One proton and four neutrons in the 0f7/2 shell with a hexadecapole force: bounds on the lowest I = 3/2, T = 3/2 level

One proton and four neutrons occupy one j = 7/2 orbit, a finite basis of 16 states. In MeV,
H = −n₀ − 0.37 n₁ + 0.33 n₂ + 0.44 n₃ − 0.11 n₄ − 0.45 n₅ + 0.33 n₆ − 0.07 n₇,
where n_J counts the pairs of angular momentum J = 0, …, 7 (isospin 1 for even J, 0 for odd). The pair energies are those of a pure hexadecapole–hexadecapole attraction, rounded. Bound E, the lowest of the four levels with total spin I = 3/2 and isospin T = 3/2.

Bounds are rounded outwards (lower ones down, upper ones up), and the certificate's collected terms down. Gaps and percentages come from the printed numbers.

⟨H⟩ depends only on the mean n_J ≥ 0, so minimizing it under any conditions that every state obeys bounds E from below. There are 5·4/2 = 10 pairs, so E ≥ 10·(−1) = −10. Written as a sum over pairs, T² fixes Y = n₀ + n₂ + n₄ + n₆ at T(T + 1)/2 + 3·5·3/8 = 15/2. Likewise I² fixes X = 2 n₁ + 6 n₂ + 12 n₃ + 20 n₄ + 30 n₅ + 42 n₆ + 56 n₇ at I(I + 1) + 5·3·j(j + 1) = 15/4 + 945/4 = 240. These sum rules give −4.509, at n₀ = 215/42, n₆ = 50/21 and n₇ = 5/2.

The square of the rank-k multipole operator (k = 2, …, 7) can't be negative. Recoupled into pairs, it is G_k = 5 + 2 Σ R_k(J) n_J ≥ 0, with R_k(J) = −8(−1)^J{7/2 7/2 J; 7/2 7/2 k} (a 6j symbol). The isovector one (k ≥ 1) is G′_k = 15 + 2 (Σ_(J even) − 3 Σ_(J odd)) R_k(J) n_J ≥ 0. The SO(5) quasi-spin Casimir gives n₀ = [(5 − v)(17 − v)/4 + t(t + 1) − 15/4]/8 at seniority v and reduced isospin t. State counting allows (v, t) = (3, 3/2), (3, 1/2) and (5, 3/2), with n₀ = 7/8, 1/2 and 0, so n₀ ≤ 7/8.

Of these 14 inequalities the minimum violates six. Each step imposes the violated one that raises the bound most. Only the closest runners-up are named, and bounds come from the unrounded minima.
1. Imposing n₀ ≤ 7/8 gives E ≥ −2.254, at n₀ = 7/8, n₄ = 53/8, n₅ = 5/4 and n₇ = 5/4. In its place, G₅ (which was −5.7) would give −2.871, G₇ (which was −5.2) would give −3.001 and G₃ (which was −6.6) would give −3.803.
2. G₅ = 5 − (6006 n₀ + 286 n₁ − 3146 n₂ + 78 n₃ + 2678 n₄ − 2178 n₅ + 742 n₆ − 98 n₇)/3003 is −1.71 there. Imposing G₅ ≥ 0 gives E ≥ −2.090, at n₀ = 7/8, n₄ ≈ 5.235, n₅ ≈ 2.426, n₆ ≈ 1.390 and n₇ ≈ 0.07395.
3. G₂ = 5 + (210 n₀ + 170 n₁ + 98 n₂ + 10 n₃ − 70 n₄ − 110 n₅ − 70 n₆ + 98 n₇)/105 is −0.139 there. Imposing G₂ ≥ 0 gives E ≥ −2.075, at n₀ = 7/8, n₂ ≈ 0.0290, n₄ ≈ 5.24, n₅ ≈ 2.38, n₆ ≈ 1.35 and n₇ ≈ 0.121.
Now all 14 hold. For a certificate, subtract the conditions with rounded multipliers, collect terms, and give all 10 pairs the lowest coefficient:
H ≥ H − 0.6409 (7/8 − n₀) − 0.2364 G₅ − 0.1029 G₂ − 0.8138 (Y − 15/2) − 0.01307 (X − 240)
≥ 6.98301 − 0.90590 n₀ − 0.54023 n₁ − 0.90592 n₂ + 0.27950 n₃ − 0.90579 n₄ − 0.90576 n₅ − 0.90573 n₆ − 0.90568 n₇
≥ 6.98301 − 10·0.90592 ≥ −2.077. The unrounded certificate, which isn't printed, proves the stronger −2.075.
Leaving out one group at a time, the linear program falls to −2.518 without seniority, to −2.254 without the odd-rank G_k and to −2.090 without the even-rank G_k, and can spare the G′_k.

Trial states in this sector bound E from above. One of greatest G₂, with n_J ≈ 0.31, 0.59, 2.55, 0.25, 2.39, 0.57, 2.25, 1.09, gives E ≤ 0.569. The best I = 3/2, T = 3/2 vector in 49 determinants (40 ms), with n_J ≈ 0.62, 0.24, 1.19, 0.48, 3.64, 1.23, 2.05, 0.55, gives E ≤ −0.424. The best vector's excess of 1.653 MeV over −2.077 comes from the certificate's terms (multiplier times value in the unrounded state), led by 1.18542·0.478 for n₃ (34%), 0.2364·2.13 for G₅ (30%), 0.1029·3.22 for G₂ (20%), 0.6409·0.252 for (7/8 − n₀) (10%) and 0.36569·0.240 for n₁ (5%). The other 1% is rounding and smaller terms.

For O of the form a†a†a† (T1) or a†a†a (T2), the three-body terms of O†O + OO† ≥ 0 cancel, which leaves 37 matrix conditions on the n_J, of size ≤ 8. Step 3 violates eight, above all T2 at rank 11/2 and isospin 1/2. That one implies −31 n₀ + 69 n₁ + 130 n₂ + 42 n₃ − 41 n₄ + 20 n₅ + 11 n₆ + 61 n₇ ≥ 0, where step 3 has −168, and this cut alone gives −1.588. With all 37, a minimum (uncertified) has n_J ≈ 0.88, 0.00, 0.94, 0.00, 4.35, 1.87, 1.34, 0.63.
conditions | E ≥ | gap | time
sum rules | −4.509 | 340% | <1 ms
linear program | −2.075 | 137% | 3 ms
+ T1 | −2.075 | 137% | 20 ms
+ T2 | −1.490 | 89% | 60 ms
Gaps to the upper bound are shares of the 1.202 MeV of binding below 0.778, the mean energy of all T = 3/2 states. So −1.490 ≤ E ≤ −0.424 MeV, with the lower bound from the T2 row, whose own certificate isn't printed.

Nearby spins have these numbers of levels, two lower bounds and upper bound.
I | levels | linear program | + T1, T2 | E ≤
1/2 | 2 | −1.874 | −1.271 | 0.109
3/2 | 4 | −2.075 | −1.490 | −0.424
5/2 | 5 | −2.004 | −1.433 | −0.513
7/2 | 6 | −2.213 | −1.764 | −1.128
9/2 | 6 | −1.729 | −1.250 | −0.462
11/2 | 6 | −1.540 | −1.124 | −0.364
13/2 | 5 | −1.152 | −0.735 | −0.062
15/2 | 4 | −1.059 | −0.801 | −0.092
The lowest T = 3/2 level lies at or below −1.128. Run on all 12 possible spins, listed or not, the linear program leaves I ≤ 13/2 for it, the least bound among the rest being −1.059 at I = 15/2. Adding T1 and T2 leaves I ≤ 9/2, the least bound among the rest being −1.124 at I = 11/2.